Bottom of the lowest band, from local energies, in a body-centred cubic lattice with space group Im3̄

A particle in the infinite continuum has H = −∇² + V, where

V = −1.5 C₁
C₁ = cos(3x + y) + cos(3x − y) + cyclic

Lengths are in units of a/2π and energies of (2πħ/a)²/2m, for a cube of side a. Reciprocal vectors G = (h, j, l) have integer entries with h + j + l even, and |G|² = h² + j² + l². Bound the least energy E₀, which is measured from V's mean. “+ cyclic” adds the two images, under x → y → z → x, of all the terms before it in its sum.

Bounds and percentage ranges are rounded outwards (lower limits down, upper ones up). Percentages come from the printed numbers.

Term by term, V ≥ v = −(1.5×6) = −9. To improve on E₀ ≥ −9, write H = (∇ + ∇S)†·(∇ + ∇S) + ε, with S real and periodic. Here ε = V + ∇²S − |∇S|² is the local energy of exp(−S). The first term is nonnegative and annihilates exp(−S), so min ε ≤ E₀ ≤ max ε (Barta).

Build S from C₁. Each symmetrized wave C below has −∇²C = tC, so its coefficient in ∇Cᵢ·∇Cⱼ is that in CᵢCⱼ times (tᵢ + tⱼ − t)/2.

wave | t | size at most
C₁ | 10 | 6
C₂ = cos 2x + cos 2y + cos 2z | 4 | 3
C₃ = cos 3x cos 2y cos z + cyclic | 14 | 3
C₄ = cos 4x cos y cos 3z + cyclic | 26 | 3
C₅ = cos 6x + cos 6y + cos 6z | 36 | 3
C₆ = cos(6x + 2y) + cos(6x − 2y) + cyclic | 40 | 6

C₁² = 3 + C₂ + 4 C₃ + 4 C₄ + C₅ + (1/2) C₆, so |∇C₁|² = 30 + 8 C₂ + 12 C₃ − 12 C₄ − 8 C₅ − 5 C₆

For S = s₁C₁, ε has mean −30 s₁², and its terms include C₁ times −1.5 − 10 s₁.

The coefficient −0.15 would make ∇²S cancel V. Taking just that, S = −0.15 C₁ gives
ε = −0.675 − 0.18 C₂ − 0.27 C₃ + 0.27 C₄ + 0.18 C₅ + 0.1125 C₆.
The waves add up to at most 3.3750 in size, so E₀ ≥ −4.050.

Tuned for the true minimum, S = −0.14 C₁ gives
ε = −0.588 − 0.1 C₁ − 0.1568 C₂ − 0.2352 C₃ + 0.2352 C₄ + 0.1568 C₅ + 0.098 C₆.
Subdivision proves −1.937 ≤ ε ≤ 0.51 everywhere.

Since min ε is concave in S, it can be maximized numerically, and then proved by subdivision. The listed waves join S in order of their terms' sizes in the last ε above. The shortfall is measured from the upper end of −0.692 ≤ E₀ ≤ −0.691, which Ritz's method and a Schur complement give in 641 fully symmetric functions (the ground state is positive, so it has that symmetry).

waves in S | rounded coefficient of C₁ | E₀ ≥ | relative shortfall | time
C₁ | −0.14 | −1.931 | 179% | 43 ms
+ C₃, C₄ | −0.13 | −1.803 | 161% | 0.8 s
+ C₂, C₅, C₆ | −0.14 | −1.102 | 59% | 4.9 s

Add one wave to C₁ and optimize again. C₂ with a rounded coefficient of −0.072 gives E₀ ≥ −1.743 (removing 15% of the shortfall), C₃ with −0.047 gives −1.879 (4.2%), C₄ with 0.016 gives −1.836 (7.7%), C₅ with 0.0042 gives −1.578 (28%) and C₆ with 0.0045 gives −1.405 (42%).

Second-order perturbation theory gives −1.5²×3/10 ≈ −0.6750, which is provably too high, by 2.3% to 2.5% of |E₀|.